The ⁶I terms of g¹¹ with Coulomb repulsion on a sphere: a test of Hund's first rule by pair counting

Eleven electrons occupy the 18 states of one l = 4 shell, without spin–orbit coupling. With n_λ the number of pairs of orbital angular momentum λ,
H = 100 n₀ + 17 n₁ + 20 n₂ − 7 n₃ − n₄ − 17 n₅ − 6 n₆ − 18 n₇ + 20 n₈,
scaled and rounded from Coulomb repulsion on a sphere's surface, less its monopole part. Bound E, the lowest of the seven ⁶I terms, and compare it with the term that Hund's rules pick.

Bounds are rounded outwards (lower ones down, upper ones up), the certificate's collected terms down, and the distance to Hund's term up. Gaps and percentages come from the printed numbers.

Hund's term ⁸K occurs once and contains the determinant with m = 4, …, −4 up and m = 4, 3 down. That has n₀ = 2/9, n₁ = 11/3, n₂ = 10/9, n₃ = 77/9, n₄ = 2, n₅ = 121/9, n₆ = 26/9, n₇ = 58/3 and n₈ = 34/9, so E(⁸K) ≈ −473.44.

Minimizing ⟨H⟩ over mean n_λ ≥ 0, under conditions that every state obeys, bounds E from below. Of the 55 pairs, spin 5/2 makes Y = n₁ + n₃ + n₅ + n₇ = S(S + 1)/2 + 3·11·9/8 = 83/2 triplets. L = 6 fixes X = 2 n₁ + 6 n₂ + 12 n₃ + 20 n₄ + 30 n₅ + 42 n₆ + 56 n₇ + 72 n₈ at 42 + 11·9·20 = 2022. So E ≥ −794.6, at n₅ = 869/26, n₆ = 27/2 and n₇ = 105/13. The squares of the charge and spin multipoles of rank k ≤ 8 can't be negative: G_k = 11 + 2 Σ R_k n_λ ≥ 0 and G′_k = 33 + 2 (Σ_(λ odd) − 3 Σ_(λ even)) R_k n_λ ≥ 0, with the 6j symbol R_k = 9(−1)^λ{4 4 λ; 4 4 k}. The seven holes form pairs too. In a channel of w = 2λ + 1 (singlet) or 3(2λ + 1) (triplet) states, reordering the operators counts h_λ = n_λ + w(1 − 2·11/18) ≥ 0 of them, so n₀ ≥ 2/9, n₁ ≥ 2, n₂ ≥ 10/9, n₃ ≥ 14/3, n₄ ≥ 2, n₅ ≥ 22/3, n₆ ≥ 26/9, n₇ ≥ 10 and n₈ ≥ 34/9. With v particles unpaired (the seniority), the quasi-spin Casimir gives n₀ = (11 − v)(9 − v)/36. The levels divide into 2 with v = 5 and 5 with v = 7, so n₀ ≤ 2/3.

Each step imposes the violated condition that raises the bound most. Only the closest runners-up are named, and bounds come from the unrounded minima.
1. G₂ = 11 + (1540 n₀ + 1309 n₁ + 883 n₂ + 334 n₃ − 230 n₄ − 665 n₅ − 791 n₆ − 392 n₇ + 784 n₈)/770 is −35.8 there. Imposing G₂ ≥ 0 gives E ≥ −590.9, at n₃ ≈ 13.92, n₄ ≈ 12.72, n₇ ≈ 27.58 and n₈ ≈ 0.783. In its place, n₈ ≥ 34/9 would give −692.0, n₁ ≥ 2 would give −728.8 and G′₆ (which was −13) would give −734.7.
2. G₄ = 11 + (2002 n₀ + 1001 n₁ − 299 n₂ − 949 n₃ − 467 n₄ + 581 n₅ + 721 n₆ − 784 n₇ + 196 n₈)/1001 is −29.6 there. Imposing G₄ ≥ 0 gives E ≥ −480.8, at n₁ ≈ 6.44, n₃ ≈ 10.94, n₅ ≈ 1.54, n₆ = 27/2 and n₇ ≈ 22.58. In its place, n₈ ≥ 34/9 would give −533.0, n₅ ≥ 22/3 would give −537.8 and G′₇ (which was −12) would give −562.3.
3. Imposing n₀ ≥ 2/9 gives E ≥ −466.8, at n₀ = 2/9, n₁ ≈ 6.15, n₃ ≈ 10.98, n₅ ≈ 1.72, n₆ = 239/18 and n₇ ≈ 22.66. In its place, n₈ ≥ 34/9 would give −472.7.
4. Imposing n₈ ≥ 34/9 gives E ≥ −458.8, at n₀ = 2/9, n₁ = 2.37, n₃ ≈ 14.18, n₅ ≈ 8.50, n₆ = 19/2, n₇ ≈ 16.45 and n₈ = 34/9. In its place, G₃ (which was −19) would give −459.6.
5. Imposing n₂ ≥ 10/9 gives E ≥ −455.6, at n₀ = 2/9, n₁ ≈ 1.96, n₂ = 10/9, n₃ ≈ 13.05, n₅ ≈ 9.73, n₆ = 151/18, n₇ ≈ 16.76 and n₈ = 34/9. In its place, G₇ (which was −4.4) would give −456.7.
6. G₇ = 11 − (1430 n₀ − 572 n₁ − 364 n₂ + 728 n₃ − 560 n₄ + 260 n₅ − 76 n₆ + 13 n₇ − n₈)/715 is −3.5 there. Imposing G₇ ≥ 0 gives E ≥ −453.9, at n₀ = 2/9, n₁ ≈ 2.35, n₂ = 10/9, n₃ ≈ 10.89, n₄ ≈ 2.11, n₅ ≈ 10.78, n₆ ≈ 6.28, n₇ ≈ 17.47 and n₈ = 34/9. In its place, n₄ ≥ 2 would give −454.0.
Now all 25 hold. For a certificate, subtract the conditions with rounded multipliers, collect terms, and give all 55 pairs the lowest coefficient:
H ≥ H − 12.29 G₂ − 3.824 G₄ − 64.41 h₀ − 3.272 h₈ − 2.559 h₂ − 0.4784 G₇ + 12.39 (Y − 83/2) + 0.01184 (X − 2022)
≥ −691.125 + 4.318 n₀ + 4.313 n₁ + 4.317 n₂ + 4.313 n₃ + 4.317 n₄ + 4.313 n₅ + 4.317 n₆ + 4.313 n₇ + 4.317 n₈
≥ −691.125 + 55·4.313 ≥ −454.0. The unrounded certificate, which isn't printed, proves the stronger −453.9.

The best ⁶I vector in 30 determinants, with n_λ ≈ 0.27, 3.42, 1.54, 7.77, 3.21, 12.55, 4.42, 17.76, 4.05, gives E ≤ −420.0. Its excess of 34.0 over −454.0 comes from the certificate's terms (multiplier times value in the unrounded state), led by 12.29·1.22 for G₂ (44%), 3.824·2.99 for G₄ (34%), 64.41·0.0510 for h₀ (10%), 0.4784·4.17 for G₇ (6%) and 2.559·0.434 for h₂ (3%). The linear program (5 ms) leaves a gap of 63% of 53.5, that vector's distance to ⁸K. For O cubic in the fermion operators, O†O + OO† ≥ 0 has no three-body part. These T1 and T2 conditions (0.2 s) raise the bound to −439.7 (gap 37%).
So 33.7 ≤ E − E(⁸K) ≤ 53.5, with the lower bound from the run with T1 and T2, whose own certificate isn't printed. The ⁶I terms obey Hund's first rule, as is proved from step 3 on.

Lower and upper bounds on the lowest term of each of these types, measured from ⁸K:
term | how many | linear program | + T1, T2 | at most
⁶D | 5 | 20.0 | 38.4 | 60.9
⁶F | 6 | 19.9 | 37.2 | 56.0
⁶G | 7 | 19.8 | 36.1 | 57.1
⁶H | 7 | 19.7 | 35.0 | 50.1
⁶I | 7 | 19.5 | 33.7 | 53.5
⁶K | 6 | 19.5 | 33.1 | 58.3
⁶L | 5 | 19.6 | 33.7 | 54.7
⁶M | 4 | 19.7 | 34.7 | 55.7
⁶N | 3 | 20.3 | 35.7 | 60.6